Magnetization steps of spins 1 on a pair of 8-rings joined by one bond

All 16 sites have spin s = 1. H = Σ J Sᵢ·Sⱼ over 17 bonds:
J = 1 on the path 1–2–…–8, the path 9–10–…–16, 1–8, 1–9, 9–16
Bound the lowest energy E(S) of each total spin. With M the total Sᶻ, which M are provably the ground state's in H − hM?

Bounds on E(S) are rounded outwards (lower ones down, upper ones up), and the largest ε is rounded up. Gaps, steps and percentages come from the printed numbers.

The polarized state has E(16) = 17×1 = 17. A magnon Σ uᵢS⁻ᵢ lowers this by ε if εuᵢ = Σⱼ J sⱼ(uᵢ − uⱼ). Here Σⱼ J sⱼ is 3 on {1,9} and 2 on {2…8,10…16}, which leads to ε(ε − 2)³(ε − 4)(ε² − 4ε + 2)³(ε⁵ − 12ε⁴ + 50ε³ − 84ε² + 48ε − 4) = 0. The largest ε is just under 4.8309. With each spin split into 2s spins 1/2, magnons are bosons whose hard cores and SᶻSᶻ repulsion (J > 0) only raise the energy, so E(16 − k) ≥ 17 − 4.8309k, and ε is the saturation field.

For S = 5, split H − 2M into solvable pieces, whose minima add up to a lower bound. S(A) sums the spins on the sites A, and a ⊗ b → c gives the sizes of two spins and of their sum. M′ is a piece's own M:
  0.5 S₁·S₂ − 0.5M′ is least at 1 ⊗ 1 → 0: 0.5×(−2) − 0.5×0 = −1; likewise S₁·S₈, S₉·S₁₀ and S₉·S₁₆
  0.5 S₁·S₉ − 0.5M′ is least at 1 ⊗ 1 → 0: 0.5×(−2) − 0.5×0 = −1
  S₂·S₃ − M′ is least at 1 ⊗ 1 → 0: −2 − 1×0 = −2; likewise S₇·S₈, S₁₀·S₁₁ and S₁₅·S₁₆
  S₃·S₄ − M′ is least at 1 ⊗ 1 → 0: −2 − 1×0 = −2; likewise S₆·S₇, S₁₁·S₁₂ and S₁₄·S₁₅
  S₄·S₅ − M′ is least at 1 ⊗ 1 → 0: −2 − 1×0 = −2; likewise S₅·S₆, S₁₂·S₁₃ and S₁₃·S₁₄
  0.25 S₁·S(2,8) − 0.5M′ is least at 1 ⊗ 2 → 1: 0.25×(−3) − 0.5×1 = −1.25; likewise S₉·S(10,16)
  0.25 S₁·S(2,8,9) is least at 1 ⊗ 3 → 2: 0.25×(−4) = −1; likewise S₉·S(1,10,16)
Bonds in several pieces get their full J: 0.5 + 2×0.25 = 1 on 1–2, 1–9 (and bonds equivalent by symmetry). The pieces' fields total 4×0.5 = 2 on 1, 9; 1 + 2×0.5 = 2 on 2, 8, 10, 16; 2×1 = 2 on 3…7, 11…15. The sum is −4×1 − 1 − 4×2 − 4×2 − 4×2 − 2×1.25 − 2×1 = −33.5, so at M = S, E(S) ≥ −33.5 + 2S.

A moment bound minimizes ⟨H⟩ requiring only ⟨O†O⟩ ≥ 0 for spin polynomials O of a given degree (at degree 3, scalars and vectors on connected sites), and that S² acts as S(S+1) in the moments used. From degree 2 it also uses two facts about a sector's lowest state: ⟨[H, Sᵢ·Sⱼ×Sₖ]⟩ = 0, and ⟨[O, [H, O]]⟩ ≥ 0 for O = Σ c Sᵢ·Sⱼ. At S = 5 the sizes are 31 (<0.1 s), 1283 (2 s) and 2056 (5 s) moments. Certified bounds on E(S), with the pieces retuned for each S:
S | multiplets | magnons ≥ | pieces ≥ | degree 1 ≥ | degree 2 ≥ | degree 3 ≥ | trial ≤
15 | 15 | 12.169 | 12.000 | −2.839 | 12.032 | 12.167 | 12.170
14 | 120 | 7.338 | 7.000 | −6.776 | 7.630 | 7.982 | 8.060
13 | 664 | 2.507 | 3.000 | −10.442 | 3.553 | 4.011 | 4.167
12 | 2820 | −2.324 | −1.000 | −13.838 | −0.233 | 0.233 | 0.439
11 | 9708 | −7.155 | −5.000 | −16.967 | −3.738 | −3.281 | −3.023
10 | 28,000 | −11.986 | −9.000 | −19.828 | −6.963 | −6.521 | −6.230
9 | 69,120 | −16.817 | −13.000 | −22.425 | −9.909 | −9.484 | −9.170
8 | 148,122 | −21.648 | −17.000 | −24.757 | −12.578 | −12.174 | −11.839
7 | 278,070 | −26.479 | −19.500 | −26.825 | −14.966 | −14.592 | −14.254
6 | 459,576 | −31.309 | −21.500 | −28.631 | −17.073 | −16.735 | −16.402
5 | 669,240 | −36.140 | −23.500 | −30.175 | −18.895 | −18.599 | −18.281
4 | 854,880 | −40.971 | −25.000 | −31.458 | −20.428 | −20.176 | −19.874
3 | 945,504 | −45.802 | −25.000 | −32.481 | −21.665 | −21.455 | −21.173
2 | 877,320 | −50.633 | −25.000 | −33.244 | −22.597 | −22.420 | −22.174
1 | 625,992 | −55.464 | −25.000 | −33.750 | −23.202 | −23.046 | −22.878
0 | 227,475 | −60.295 | −25.000 | −34.001 | −23.450 | −23.313 | −23.249

Relative to the spectrum's width, about 17 + 23.249 = 40.249, the worst gaps to the trial energies are 92% for magnons (at S = 0), 13% for pieces (at S = 7), 37% for degree 1 (at S = 15), 1.8% for degree 2 (at S = 8) and 0.84% for degree 3 (at S = 7).

M = S is lowest wherever its trial energy − hS is below the lower bound − hS′ of every other spin S′. That proves these steps below saturation:
  M = 0 between h = 0 and −23.046 + 23.249 = 0.203
  M = 1 between h = −22.878 + 23.313 = 0.435 and −22.42 + 22.878 = 0.458
  M = 14 between h = 8.06 − 4.011 = 4.049 and 12.169 − 8.06 = 4.109
  M = 15 between h = 12.17 − 7.982 = 4.188 and 17 − 12.17 = 4.83
The widest of these, at 15/16 of the full M, spans 13% of the saturation field. The table leaves M = 2, 3, 4, 5, 6, 7, 8, 9, 10, 11, 12 and 13 undecided. The graph is bipartite, so Lieb–Mattis gives S = 0 at h = 0 without any numerics.